A moment hierarchy for Cr₁₈ as an elongated triangular gyrobicupola

All 18 sites are Cr³⁺ (s = 3/2). H = Σ J Sᵢ·Sⱼ over 36 bonds (model values, cm⁻¹):
J = 8 on the path 1–2–…–6, the path 7–8–…–12, 1–6, 1–7, 1–13, 2–8, 2–13, 3–9, 3–14, 4–10, 4–14, 5–11, 5–15, 6–12, 6–15, 7–12, 7–18, 8–16, 9–16, 10–17, 11–17, 12–18, 13–14, 13–15, 14–15, 16–17, 16–18, 17–18
It has 6.9×10¹⁰ states and 12 site symmetries. Enclose its ground-state energy E₀.

Bounds are rounded outwards (lower ones down, upper ones up). Gaps and percentages come from the printed bounds.

Luttinger–Tisza. As a matrix, J + diag(μ) ⪰ 0 for μ = 24 on {1…12} and 14.4 on {13…18}. Then H + ½Σ μSᵢ² is a sum of squares, and E₀ ≥ −½Σ μ s(s+1) = −½(12×24×3.75 + 6×14.4×3.75) ≥ −702.00. With s² instead, unentangled states have ⟨H⟩ ≥ −421.20.

Or split H into solvable pieces and their symmetry images, and add up the minima. S(A) sums the spins on the sites A:
  4 S₁·S(6,7) ≥ −4×(3/2)×(3 + 1) = −24 [12 images]
  4 S(1,2,13)² ≥ 4×(1/2)×(3/2) = 3; likewise S(3,4,14)², S(5,6,15)², S(7,12,18)², S(8,9,16)² and S(10,11,17)²
  4 S(13,14,15)² ≥ 4×(1/2)×(3/2) = 3; likewise S(16,17,18)²
Pairs in several pieces get their full J: 2×4 = 8 on 1–6, 1–7 (and pairs equivalent by symmetry). Subtract the squares' s(s+1) terms, 96×3.75 = 360. So E₀ ≥ −12×24 + 6×3 + 2×3 − 360 = −624. Luttinger–Tisza's optimum would make 4 S₁·S(6,7) ≈ −28.8, below its minimum.

Matrix-product states of spin 0 keeping 10, 30, 100 and 300 multiplets (57 s) certify E₀ ≤ −483.83, −500.05, −506.10 and −508.01. From below, minimize ⟨H⟩ over moments that obey ⟨O†O⟩ ≥ 0 for O in a growing span of operators, and two commutator conditions that any ground state meets. Quadratics are Sᵢ·Sⱼ, Sᵢ×Sⱼ and the symmetric traceless tensors SᵢᵃSⱼᵇ (also with i = j). Gaps are relative to the best trial energy, −508.01:
  the identity and the 18 spins, which is Luttinger–Tisza with the best μ (18 moments, <0.1 s): E₀ ≥ −702.00, gap 38%
  + quadratics on the 36 bonds (256 moments, 0.2 s): E₀ ≥ −538.14, gap 5.9%
  + quadratics on 96 pairs within distance 2 (901 moments, 2 s): E₀ ≥ −534.43, gap 5.2%
  + quadratics on all 153 pairs (1068 moments, 4 s): E₀ ≥ −532.19, gap 4.8%
  + ⟨[H, Sᵢ·Sⱼ×Sₖ]⟩ = 0 (1068 moments, 5 s): E₀ ≥ −531.23, gap 4.6%
  + ⟨[O†, [H, O]]⟩ ≥ 0 (1068 moments, 14 s): E₀ ≥ −528.07, gap 3.9%
So −29.338 ≤ E₀/18 ≤ −28.222. Entanglement gains at least −421.2 + 508.01 = 86.81 cm⁻¹, and the enclosure's width, 20.06, is 23% of that.

The quadratics gain 169.81 in reaching −532.19. That bound falls to −548.39 (10% of the gain lost) without Sᵢ·Sⱼ, falls to −639.78 (63% of the gain lost) without Sᵢ×Sⱼ and falls to −532.54 (under 1% of the gain lost) without the tensors.

Uncertified mean ⟨Sᵢ·Sⱼ⟩ in the last relaxation (trial state in brackets), for 72 of the 153 pairs:
  distance 1: −1.76 (−1.78) on 6 pairs like 1–2, −2.59 (−2.58) on 6 pairs like 1–6, −2.53 (−2.50) on 6 pairs like 1–7, −1.24 (−1.08) on 12 pairs like 1–13, −1.65 (−1.56) on 6 pairs like 13–14
  distance 2: 1.24 (1.20) on 12 pairs like 1–3, 1.78 (1.80) on 12 pairs like 1–8
  distance 3: −1.19 (−1.04) on 6 pairs like 1–4
  distance 4: 1.07 (0.93) on 6 pairs like 1–10
The pieces' gap of 23% arises as the trial state's unrounded correlations give 4 S₁·S(6,7) ≈ −20.3 against −24, 4 S(1,2,13)² ≈ 13 against 3 and 4 S(13,14,15)² ≈ 7.6 against 3.

With ⟨H⟩ at most the trial energy, quadratics and commutators certify that in any ground state ⟨Sᵢ·Sⱼ⟩, averaged over the 12 pairs like 1–13, is in [−1.93, −0.53], out of [−3.75, 2.25]. Likewise S(S+1) ≤ 14.3, so the total spin is at most 3.